Ground-state bootstrap of a circuit of five Josephson junctions on three islands

Superconducting islands 1, 2 and 3 and the ground, 0, are joined by the junctions 1–0, 1–2 (flux phase π), 1–3, 2–0 (area 0.5) and 2–3 (area 2). A junction of the default area, 1, has capacitance C and Josephson energy 4, in units of e²/2C. A further capacitance 0.5C joins 2–0. H = 4nᵀc⁻¹n + V, where c is the capacitance matrix in units of C, nⱼ = −i ∂/∂φⱼ counts Cooper pairs, with no cut-off, and
  V = −4 cos φ₁ − 2 cos φ₂ − 4 cos(φ₁ − φ₃) + 4 cos(φ₁ − φ₂) − 8 cos(φ₂ − φ₃).
Bound the ground energy E₀ on both sides.

Bounds, including derived ones, are rounded outwards (lower ones down, upper ones up). Gaps and growth factors come from the printed numbers.

Here c = [3, −1, −1; −1, 4, −2; −1, −2, 3], so the charging energy is (32n₁² + 40n₁n₂ + 48n₁n₃ + 32n₂² + 56n₂n₃ + 44n₃²)/13. The ground state is invariant under (φ₁, φ₂, φ₃) → (−φ₁, −φ₂, −φ₃). For an angle θ, write i[H, θ] = 2κm with [θ, m] = i, and V′ = i[m, V]. The stationarity of m sin tθ is the recursion 2κt⟨m cos tθ m⟩ = ⟨V′ sin tθ⟩ − ½κt³⟨cos tθ⟩. For instance, at t = 1:
  θ = φ₁: κ = 32/13, m = n₁ + 0.625n₂ + 0.75n₃, V′ = 4 sin φ₁ + 1.25 sin φ₂ + sin(φ₁ − φ₃) − 1.5 sin(φ₁ − φ₂) − sin(φ₂ − φ₃)
    ⟨m cos θ m⟩ = (208 − 128⟨cos φ₁⟩ − 78⟨cos φ₂⟩ + 52⟨cos φ₃⟩ − 208⟨cos 2φ₁⟩ − 65⟨cos(φ₁ + φ₂)⟩ + 65⟨cos(φ₁ − φ₂)⟩ − 52⟨cos(2φ₁ − φ₃)⟩ + 78⟨cos(2φ₁ − φ₂)⟩ + 52⟨cos(φ₁ + φ₂ − φ₃)⟩ − 52⟨cos(φ₁ − φ₂ + φ₃)⟩)/512
  θ = φ₁ − φ₃: κ = 28/13, m = (2n₁ − 2n₂ − 5n₃)/7, V′ = (8 sin φ₁ − 4 sin φ₂ + 28 sin(φ₁ − φ₃) − 16 sin(φ₁ − φ₂) + 24 sin(φ₂ − φ₃))/7
    ⟨m cos θ m⟩ = (91 + 26⟨cos φ₃⟩ − 49⟨cos(φ₁ − φ₃)⟩ + 78⟨cos(φ₁ − φ₂)⟩ − 52⟨cos(φ₂ − φ₃)⟩ − 26⟨cos(2φ₁ − φ₃)⟩ + 13⟨cos(φ₁ + φ₂ − φ₃)⟩ − 13⟨cos(φ₁ − φ₂ − φ₃)⟩ − 91⟨cos(2φ₁ − 2φ₃)⟩ + 52⟨cos(2φ₁ − φ₂ − φ₃)⟩ − 78⟨cos(φ₁ + φ₂ − 2φ₃)⟩)/196

For a real periodic F, H is the local energy ε = (H exp F)/exp F plus a positive form in the operators ∂ⱼ − ∂ⱼF. Take
  F = 0.7 cos φ₁ + 0.4 cos φ₂ + 0.6 cos(φ₁ − φ₃) − 0.5 cos(φ₁ − φ₂) + 1.4 cos(φ₂ − φ₃)
  ∂₁F = −0.7 sin φ₁ − 0.6 sin(φ₁ − φ₃) + 0.5 sin(φ₁ − φ₂)
  ∂₂F = −0.4 sin φ₂ − 0.5 sin(φ₁ − φ₂) − 1.4 sin(φ₂ − φ₃)
  ∂₃F = 0.6 sin(φ₁ − φ₃) + 1.4 sin(φ₂ − φ₃)
  ε = (−951 − 680 cos φ₁ − 225 cos φ₂ − 140 cos φ₃ + 196 cos 2φ₁ + 140 cos(φ₁ + φ₂) − 740 cos(φ₁ − φ₃) + 608 cos(φ₁ − φ₂) + 64 cos 2φ₂ − 1780 cos(φ₂ − φ₃) + 84 cos(2φ₁ − φ₃) − 105 cos(2φ₁ − φ₂) − 146 cos(φ₁ + φ₂ − φ₃) + 98 cos(φ₁ − φ₂ + φ₃) + 48 cos(φ₁ − φ₂ − φ₃) − 60 cos(φ₁ − 2φ₂) + 56 cos(2φ₂ − φ₃) + 126 cos(2φ₁ − 2φ₃) − 120 cos(2φ₁ − φ₂ − φ₃) + 75 cos(2φ₁ − 2φ₂) + 252 cos(φ₁ + φ₂ − 2φ₃) − 140 cos(φ₁ − 2φ₂ + φ₃) + 490 cos(2φ₂ − 2φ₃))/325
A sum of squares proves ε ≥ −9.5, so E₀ ≥ −9.5.

At level L, an operator O combines products of up to L of V's exponentials, and of up to L − 1 with one nⱼ. Every state has ⟨O†O⟩ ≥ 0, and the ground state is stationary and has ⟨O†[H, O]⟩ ≥ 0 too. The least and greatest ⟨H⟩ that they allow bound E₀, by exactly checked semidefinite duals. The gap is from the lower bound to the best trial energy, relative to the zero-point energy, E₀ − min V ≈ 5.43.

L | operators | lower, from ⟨O†O⟩ alone | lower | upper | gap | seconds
1 | 14 | −9.30 | −9.10 | none | 0.097 | 0.1
2 | 78 | −8.628 | −8.587 | −6.97 | 0.0029 | 13

Trial states give E₀ ≤ −5.47 (a product state) and E₀ ≤ −8.571 (all |nⱼ| ≤ 9). With constraints left out at level 2:

restriction | lower | distance from the best trial energy grows by
only multiples of one term's angle | −8.605 | ×2.1
no product of two exponentials | −8.660 | ×5.6
no new operator uses φ₂ − φ₃ | −8.621 | ×3.1

The constraints bound other means too. The last two columns are uncertified.

mean of | certified at level 2, with ⟨H⟩ ≤ the trial energy | an optimum of ⟨O†O⟩ ≥ 0 at level 1 | product state
cos φ₁ | [0.697, 0.721] | 0.70 | 0.72
cos(φ₁ − φ₂) | [0.416, 0.482] | 0.31 | 0.54
cos(φ₁ − φ₃) | [0.553, 0.617] | 0.56 | 0.56
cos φ₂ | [0.521, 0.580] | 0.52 | 0.76

The mean of 4 cos(φ₁ − φ₂) is provably positive, so that term is frustrated. O = −0.2 sin φ₁ + 0.6 sin φ₂ − 0.8 sin(φ₁ − φ₃) − sin(φ₁ − φ₂) + 0.6 sin(φ₂ − φ₃) has zero mean, ⟨O[H, O]⟩ ≤ 4.363 and ⟨O²⟩ ≥ 2.72, so E₁ − E₀ ≤ 1.605 (diagonalization gives 1.360). With a flux phase of π on junction 2–3 instead, level 2 and a trial state put E₀ in [−11.8302, −11.8251], lower by at least 3.23.